4 fermions (2 up, 2 down) with Coulomb and linear forces in 2D

In the 2D continuum (ħ = 1), 4 fermions (2 up, 2 down) have H = Σ pᵢ²/2 + Σ (−1/rᵢⱼ + 5rᵢⱼ), with 6 pairs. Bound the lowest energy E at zero total momentum.

Final and intermediate bounds are rounded outwards (lower ones down, upper ones up), with their coefficients rounded in the safe direction. Gaps come from the printed numbers.

1. Hall and Post's identity. At zero total momentum Σ pᵢ² = Σ (pᵢ − pⱼ)²/4, so H is 1/2 of a sum over pairs of h = −∇² − 2/r + 10r. Total spin at least 0 makes at least 3·4·2/8 = 3 of the 6 pairs triplets on average, and those are odd in r. Odd levels lie higher, so that least number is the worst case.

2. A Coulomb envelope. Positive powers of r are convex in 1/r, so they lie above their tangents, and −∇² − g/r ≥ −g²/(2ℓ + 1)² at angular momentum ℓ.
Touching at r = 0.2, h ≥ −∇² + 4 − 2.4/r ≥ 4 − 2.4²/1 = −1.76 for even pairs.
Touching at r = 0.7, h ≥ −∇² + 14 − 6.9/r ≥ 14 − 6.9²/9 = 8.71 for odd pairs.
So E ≥ (3/2)(−1.76) + (3/2)·8.71 ≥ 10.42.

3. Local energies. If φu > 0 and Q = r(h − ε)(φu)/φ ≥ 0, then h ≥ ε at that angular momentum, by Barta's inequality. The polynomial u is the series solution of Q = 0, cut off and rounded down.
Even pairs are lowest at ℓ = 0.
ε = −0.5, φ = exp(−3.5r): Q = −ru″ − (1 − 7r)u′ + (1.5 − 11.75r + 10r²)u.
Then u = 1 + 1.5r gives Q ≥ r − 7.63r² + 15r³ ≥ 0, as 7.63² ≤ 4·15.
ε = −0.14, φ = exp(−4.5r): Q = −ru″ − (1 − 9r)u′ + (2.5 − 20.11r + 10r²)u.
Then u = 1 + 2.5r + 2.16r² gives Q ≥ 4.005r² − 18.44r³ + 21.6r⁴ ≥ 0, as 18.44² ≤ 4·4.005·21.6.
ε = −0.05, φ = exp(−5.2r): Q = −ru″ − (1 − 10.4r)u′ + (3.2 − 26.99r + 10r²)u.
Then u = 1 + 3.2r + 4.13r² + 2.52r³ gives Q ≥ 0.01r + 0.072r² + 7.219r³ − 26.72r⁴ + 25.2r⁵ ≥ 0, as 26.72² ≤ 4·7.219·25.2.
Odd pairs are lowest at ℓ = 1.
ε = 9.5, φ = r·exp(−3r): Q = −ru″ − (3 − 6r)u′ + (7 − 18.5r + 10r²)u.
Then u = 1 + 2.33r gives Q ≥ 0.01 + 11.79r − 33.11r² + 23.3r³ ≥ 0, as 33.11² ≤ 4·11.79·23.3.
ε = 9.9, φ = r·exp(−3.7r): Q = −ru″ − (3 − 7.4r)u′ + (9.1 − 23.59r + 10r²)u.
Then u = 1 + 3.03r + 3.30r² gives Q ≥ 0.01 + 0.005r + 17.39r² − 47.55r³ + 33r⁴ ≥ 0, as 47.55² ≤ 4·17.39·33.
ε = 10.18, φ = r·exp(−4.4r): Q = −ru″ − (3 − 8.8r)u′ + (11.2 − 29.54r + 10r²)u.
Then u = 1 + 3.73r + 5.63r² + 4.13r³ gives Q ≥ 0.01 + 0.02r + 0.0098r² + 26.27r³ − 65.71r⁴ + 41.3r⁵ ≥ 0, as 65.71² ≤ 4·26.27·41.3.
The first polynomials give E ≥ (3/2)(−0.5) + (3/2)·9.5 = 13.5, and the last E ≥ (3/2)(−0.05) + (3/2)·10.18 ≥ 15.19.

4. A trial state. Fill the unit oscillator's orbitals, labelled by right and left circular quanta: (0,0) (1,0) for both spins. The pair distribution follows from the form factors ⟨a|e^(ik·r)|b⟩, quoted without e^(−x/2), where x = k²/2. Each mode contributes the Laguerre polynomial Lₙ(y) on the diagonal, and the squared modulus (m!/n!)y^(n−m)[Lₘ^(n−m)(y)]² between m < n quanta, with y = x/2. The squared form factors between different orbitals are x/2 for (0,0)(1,0).
The diagonal form factors sum to 4 − x, whose square is 16 − 8x + x².
Exchange removes the sum of all squared moduli, 2 + x²/4 (each spin).
Halving the rest, Σ⟨e^(ik·rᵢⱼ)⟩ = (6 − 4x + x²/4)e^(−x). By Fourier transformation, xʲe^(−x) adds to ⟨rˢ⟩ the Gaussian's value times (−s/2)(1 − s/2)…(j − 1 − s/2).
In Σ⟨1/rᵢⱼ⟩ the powers of x count as 1, 1/2, 3/4 times √(π/2), which gives (6 − 2 + 3/16)·√(π/2) ≥ 5.2482.
In Σ⟨rᵢⱼ⟩ the powers of x count as 1, −1/2, −1/4 times √(π/2), which gives (6 + 2 − 1/16)·√(π/2) ≤ 9.9482.
No particle can lose a quantum, so the centre of mass is in its ground state, and the relative motion has the oscillator energy 2 + 3 = 5, half of it kinetic.

5. The upper bound. Stretching that state by t gives ⟨H⟩ ≤ 5/(2t²) − 5.2482/t + 49.741t. At t = 0.39, E ≤ 22.38.

Result: 15.19 ≤ E ≤ 22.38. Relative to the trial state's kinetic energy, (5/2)/0.39² ≈ 16.4, the gaps are 72.9% (Coulomb envelope), 54.1% (first polynomial) and 43.8% (last polynomial). The pair's numerical solution, which guided each ε, would give 15.73 (uncertified).

Second case. 4 fermions (2 up, 2 down) have H = Σ pᵢ²/2 + Σ (−1/rᵢⱼ + 12rᵢⱼ), with 6 pairs.

1. Hall and Post's identity. At zero total momentum Σ pᵢ² = Σ (pᵢ − pⱼ)²/4, so H is 1/2 of a sum over pairs of h = −∇² − 2/r + 24r. Total spin at least 0 makes at least 3·4·2/8 = 3 of the 6 pairs triplets on average, and those are odd in r.

2. A Coulomb envelope.
Touching at r = 0.18, h ≥ −∇² + 8.64 − 2.7776/r ≥ 8.64 − 2.7776²/1 ≥ 0.924 for even pairs.
Touching at r = 0.52, h ≥ −∇² + 24.96 − 8.4896/r ≥ 24.96 − 8.4896²/9 ≥ 16.951 for odd pairs.
So E ≥ (3/2)·0.924 + (3/2)·16.951 = 429/16 ≥ 26.81.

3. Local energies.
Even pairs are lowest at ℓ = 0.
ε = 3.4, φ = exp(−4.3r): Q = −ru″ − (1 − 8.6r)u′ + (2.3 − 21.89r + 24r²)u.
Then u = 1 + 2.3r gives Q ≥ 3.18r − 26.4r² + 55.2r³ ≥ 0, as 26.4² ≤ 4·3.18·55.2.
ε = 4.1, φ = exp(−5.5r): Q = −ru″ − (1 − 11r)u′ + (3.5 − 34.35r + 24r²)u.
Then u = 1 + 3.5r + 4.1r² gives Q ≥ 8.32r² − 56.9r³ + 98.4r⁴ ≥ 0, as 56.9² ≤ 4·8.32·98.4.
ε = 4.30, φ = exp(−6.4r): Q = −ru″ − (1 − 12.8r)u′ + (4.4 − 45.26r + 24r²)u.
Then u = 1 + 4.4r + 7.60r² + 5.87r³ gives Q ≥ 0.02r + 0.026r² + 12.86r³ − 83.28r⁴ + 140.8r⁵ ≥ 0, as 83.28² ≤ 4·12.86·140.8.
Odd pairs are lowest at ℓ = 1.
ε = 18.3, φ = r·exp(−4r): Q = −ru″ − (3 − 8r)u′ + (10 − 34.3r + 24r²)u.
Then u = 1 + 3.33r gives Q ≥ 0.01 + 25.64r − 90.22r² + 79.92r³ ≥ 0, as 90.22² ≤ 4·25.64·79.92.
ε = 19.1, φ = r·exp(−5r): Q = −ru″ − (3 − 10r)u′ + (13 − 44.1r + 24r²)u.
Then u = 1 + 4.33r + 6.93r² gives Q ≥ 0.01 + 0.05r + 61.73r² − 201.7r³ + 166.3r⁴ ≥ 0, as 201.7² ≤ 4·61.73·166.3.
ε = 19.5, φ = r·exp(−5.8r): Q = −ru″ − (3 − 11.6r)u′ + (15.4 − 53.14r + 24r²)u.
Then u = 1 + 5.13r + 10.6r² + 10.7r³ gives Q ≥ 0.01 + 0.57r + 0.0518r² + 96.97r³ − 314.2r⁴ + 256.8r⁵ ≥ 0, as 314.2² ≤ 4·96.97·256.8.
The first polynomials give E ≥ (3/2)·3.4 + (3/2)·18.3 = 32.55, and the last E ≥ (3/2)·4.30 + (3/2)·19.5 = 35.7.

4. A trial state. As in the last case.

5. The upper bound. Stretching that state by t gives ⟨H⟩ ≤ 5/(2t²) − 5.2482/t + 119.38t. At t = 0.305, E ≤ 46.08.

Result: 35.7 ≤ E ≤ 46.08. Relative to the trial state's kinetic energy, (5/2)/0.305² ≈ 26.9, the gaps are 71.6% (Coulomb envelope), 50.3% (first polynomial) and 38.6% (last polynomial). The pair's numerical solution would give 36.90 (uncertified).